Diffusion coefficient of an exclusion process whose hops depend on four neighbours

Each site of an infinite chain is empty (0) or holds a particle (1). Strings of adjacent sites change at these rates:
001000 ⇌ 000100: 1 both ways
001001 ⇌ 000101: 3 both ways
001010 ⇌ 000110: 3 both ways
001011 ⇌ 000111: 2 both ways
011000 ⇌ 010100: 3 both ways
011001 ⇌ 010101: 2 both ways
011010 ⇌ 010110: 2 both ways
011011 ⇌ 010111: 5 both ways
101000 ⇌ 100100: 3 both ways
101001 ⇌ 100101: 2 both ways
101010 ⇌ 100110: 2 both ways
101011 ⇌ 100111: 5 both ways
111000 ⇌ 110100: 2 both ways
111001 ⇌ 110101: 5 both ways
111010 ⇌ 110110: 5 both ways
111011 ⇌ 110111: 3 both ways
In equilibrium the sites are independent, and 0, 1 have probabilities 2/3, 1/3. Particles are conserved, so there is no gap: if nothing else is conserved, hydrodynamics predicts that a wave of small wave number k relaxes at the rate Dk². Bound the Green–Kubo coefficient D.

Bounds are rounded outwards (lower ones down, upper ones up). Percentages come from the printed bounds, and the one after “at least” is rounded down.

The density is 1/3, and the particle number's variance per site is χ = 2/9. By the Varadhan–Spohn formula, Dχ is the infimum of ΣPc(d + δG)². The sum is over the forward moves, of probability P, rate c and particle displacement d, and δG is the change in any weighted count G of local patterns. G = 0 gives Dχ ≤ (32/729) + (16/729)(3) + (16/729)(3) + (8/729)(2) + (16/729)(3) + (8/729)(2) + (8/729)(2) + (4/729)(5) + (16/729)(3) + (8/729)(2) + (8/729)(2) + (4/729)(5) + (8/729)(2) + (4/729)(5) + (4/729)(5) + (2/729)(3) = 406/729, so D ≤ 203/81.

Upper bounds. Let N count a pattern, with * for any site. Scaling one count optimally removes b²/A, where b = ΣPc·d·δG and A = ΣPc·δG². For G = N(1*111) − N(111*1), the flux Pc, in units of 1/59049, splits by (d, δG) as (1, −1): 3040, (1, 0): 26486, (1, 1): 3248, (1, 2): 112. The distinct gains from a pattern of up to 5 sites that contains no 0, alone or less its mirror image:
G | b | A | D ≤
N(1**11) | −8/6561 | 160/729 | 2.507
N(1*111) | 8/2187 | 0.07600 | 2.506
N(1**11) − N(11**1) | −16/6561 | 0.2241 | 2.507
N(1*111) − N(111*1) | 16/2187 | 0.1141 | 2.505
Together, N(1*111) − N(111*1), N(1**11) − N(11**1) and N(1*11) − N(11*1) have A = [[6736,3840,5040], [3840,13232,−3600], [5040,−3600,17280]]/59049 and b = (16/2187, −16/6561, 0). The weights −A⁻¹b = (−0.146, 0.0686, 0.0568) remove b·A⁻¹b, and give D ≤ 2.501.

Lower bounds. Take other reversible rates a, of either sign, on the same moves, such that forward minus backward rates in a window equal h(window less its last site) − h(window less its first). Then ΣPa·δG = 0 for every G, and Cauchy–Schwarz gives Dχ ≥ (ΣPad)²/Σ(Pa²/c).
With each rule padded to 6 sites, take a = 5 for 001000→000100, 8 for 001001→000101, 8 for 001010→000110, 10 for 001011→000111, 8 for 011000→010100, 11 for 011001→010101, 10 for 011010→010110, 12 for 011011→010111, 8 for 101000→100100, 11 for 101001→100101, 11 for 101010→100110, 13 for 101011→100111, 10 for 111000→110100, 13 for 111001→110101, 12 for 111010→110110, 14 for 111011→110111. Then h = 5[**1**] + 3[**1*1] + 3[**11*] − [**111] − 3[*1**1] + [*1*11] + 3[*11**] − [*111*] − 3[1**1*] + 3[1*1**] + [11*1*] − [111**], where brackets test a pattern. So Dχ ≥ (52/27)²/(27244/3645), and D ≥ 2.233.

Optimizing over all patterns, or all such rates, within a window:
sites | independent choices of a | D ≥ | D ≤ | seconds
2 | – | – | 2.507 | <0.01
3 | – | – | 2.507 | <0.01
4 | – | – | 2.507 | <0.01
5 | – | – | 2.501 | 0.02
6 | 4 | 2.234 | 2.395 | 0.04
7 | – | – | 2.387 | 0.2
8 | 10 | 2.256 | 2.385 | 0.8
10 | 32 | 2.302 | – | 2

So 2.302 ≤ D ≤ 2.385, a width of 3.5% of the upper bound. The uncorrelated estimate G = 0 is too high by at least 5.0%. With the same rates at other densities (a on 8 sites, G on 7):
density | bound from G = 0 | D ≥ | D ≤
1/19 | 1.376 | 1.356 | 1.365
1/7 | 1.851 | 1.756 | 1.801
3/5 | 3.295 | 2.941 | 3.132
9/11 | 3.662 | 3.427 | 3.552